Casimir bounds for spins 1 on a trigonal bipyramid without equatorial bonds

All 5 sites have spin s = 1. H = Σ J Sᵢ·Sⱼ over 6 bonds:
J = 1 on 1–5, 2–4, 2–5, 3–4, 3–5
J = −1 on 1–4
Bound E₀, the lowest of its 243 energies, by splitting H into solvable pieces.

Bounds are rounded outwards (lower ones down, upper ones up). Gaps, the slack and its shares come from the printed numbers.

If H is a sum of pieces, E₀ is at least the sum of their lowest eigenvalues. S(A) sums the spins on the sites A, so S(A)² = Σ s(s+1) + 2Σ Sᵢ·Sⱼ. Two such spins of sizes a and b, coupled to c (written a ⊗ b → c), have S(A)·S(B) = [c(c+1) − a(a+1) − b(b+1)]/2. Images are under (2 3).

Minimizing each bond, E₀ ≥ −1×1 − 5×1×(1 + 1) = −11. That would need S₅·S(1,2,3) = −3×2 = −6, below its minimum −4.

A star is a site with some of its neighbours. A linear program shares the couplings among stars:
  S₅·S(1,2,3) ≥ −1×(3 + 1) = −4
  S₄·S(2,3) ≥ −1×(2 + 1) = −3
  −S₁·S₄ ≥ −1×1 = −1
So E₀ ≥ −4 − 3 − 1 = −8. Bicliques such as S(4,5)·S(1,2,3) gain nothing.

S(A)², S(B)² and S(A)·S(B) commute, so mixed pieces are solvable too, bonded or not:
  0.5 S₄·S(2,3,5) + 0.125 S(2,3,5)² is least at 1 ⊗ 2 → 1: 0.5×(−3) + 0.125×6 = −0.75
  0.75 S₅·S(1,2,3) + 0.125 S(1,2,3)² is least at 1 ⊗ 3 → 2: 0.75×(−4) + 0.125×12 = −1.5
  −0.25 S₁·S(2,4) + 0.125 S(2,4)² is least at 1 ⊗ 1 → 2: −0.25×1 + 0.125×2 = 0 [2 images]
  −0.5 S₄·S(1,5) + 0.125 S(1,5)² is least at 1 ⊗ 2 → 3: −0.5×2 + 0.125×6 = −0.25
  0.25 S₄·S(2,3) − 0.25 S(2,3)² is least at 1 ⊗ 2 → 1: 0.25×(−3) − 0.25×6 = −2.25
Pairs in several pieces get their full J: 0.25 − 0.25 = 0 on 1–2; −2×0.25 − 0.5 = −1 on 1–4; 0.75 + 0.25 = 1 on 1–5, 2–5; 2×0.25 − 0.5 = 0 on 2–3; 0.5 + 2×0.25 = 1 on 2–4; 0.5 − 0.5 = 0 on 4–5 (and pairs equivalent by symmetry). Subtract the squares' s(s+1) terms, 1×2 = 2. So E₀ ≥ −0.75 − 1.5 − 0.25 − 2.25 − 2 = −6.75.

Any state's mean energy bounds E₀ from above. A collinear state with 2, 3 down frustrates 1–5 and gives −5×1 + 1 = −4. In a coupled state Sᵢ acts as gᵢS(A) (projection theorem), with g = 1 at first. Joining A to B adds the energy K times the product S(A)·S(B), where K = Σ J gᵢgⱼ over the bonds between them:
  Align S(2,3) to 2: g = 1/2.
  S(2,3) with S₄, 2 ⊗ 1 → 1: product (2 − 6 − 2)/2 = −3, K = 2×1×(1/2) = 1, energy −3; g scales by (6 − 3)/2 = 3/2 and −1/2.
  S₁ with S(2,3,4), 1 ⊗ 1 → 2: product (6 − 2 − 2)/2 = 1, K = −1×(−1/2) = 0.5, energy 0.5; g scales by 1/2 and 1/2.
  S(1,2,3,4) with S₅, 2 ⊗ 1 → 1: product (2 − 6 − 2)/2 = −3, K = 1×(1/2) + 2×1×(3/8) = 1.25, energy −3.75.
So E₀ ≤ −3 + 0.5 − 3.75 = −6.25, with S = 1.

method | certified E₀ | relative gap to −6.5102
6 bonds | ≥ −11.0000 | 69%
+ 11 stars | ≥ −8.0000 | 23%
+ 4 bicliques | ≥ −8.0000 | 23%
6 pieces as above | ≥ −6.7500 | 3.7%
SDP, ⟨O†O⟩ ≥ 0 for O linear in the spins (7 moments, <0.1 s) | ≥ −8.9443 | 37%
SDP, O quadratic (41 moments, <0.1 s) | ≥ −6.5657 | 0.85%
collinear | ≤ −4.0000 | 39%
coupled | ≤ −6.2500 | 4.0%
diagonalization (blocks ≤ 15, <0.1 s) | −6.5103 to −6.5102 | 0

Uncertified ⟨Sᵢ·Sⱼ⟩, averaged over images, in the ground state (coupled state in brackets): 0.158 (−0.500) on 1–4, −0.923 (−1.500) on 1–5, −1.439 (−1.500) on 2–4, −1.276 (−1.125) on 2–5. The last split's slack, −6.5102 + 6.75 = 0.2398, divides among its pieces by how far their means in that state (from unrounded correlations) exceed their minima:
piece | mean | minimum | share with images
−0.5 S₄·S(1,5) + 0.125 S(1,5)² | −0.147 | −0.25 | 43%
−0.25 S₁·S(2,4) + 0.125 S(2,4)² | 0.036 | 0 | 30%
0.25 S₄·S(2,3) − 0.25 S(2,3)² | −2.219 | −2.25 | 13%
0.75 S₅·S(1,2,3) + 0.125 S(1,2,3)² | −1.476 | −1.5 | 10%
0.5 S₄·S(2,3,5) + 0.125 S(2,3,5)² | −0.739 | −0.75 | 5%
Rounding makes the shares total 101%.

Diagonalization finds S = 1 for the ground state. It puts other total spins, led by 0, above −6.0001, so at least 0.5101 higher.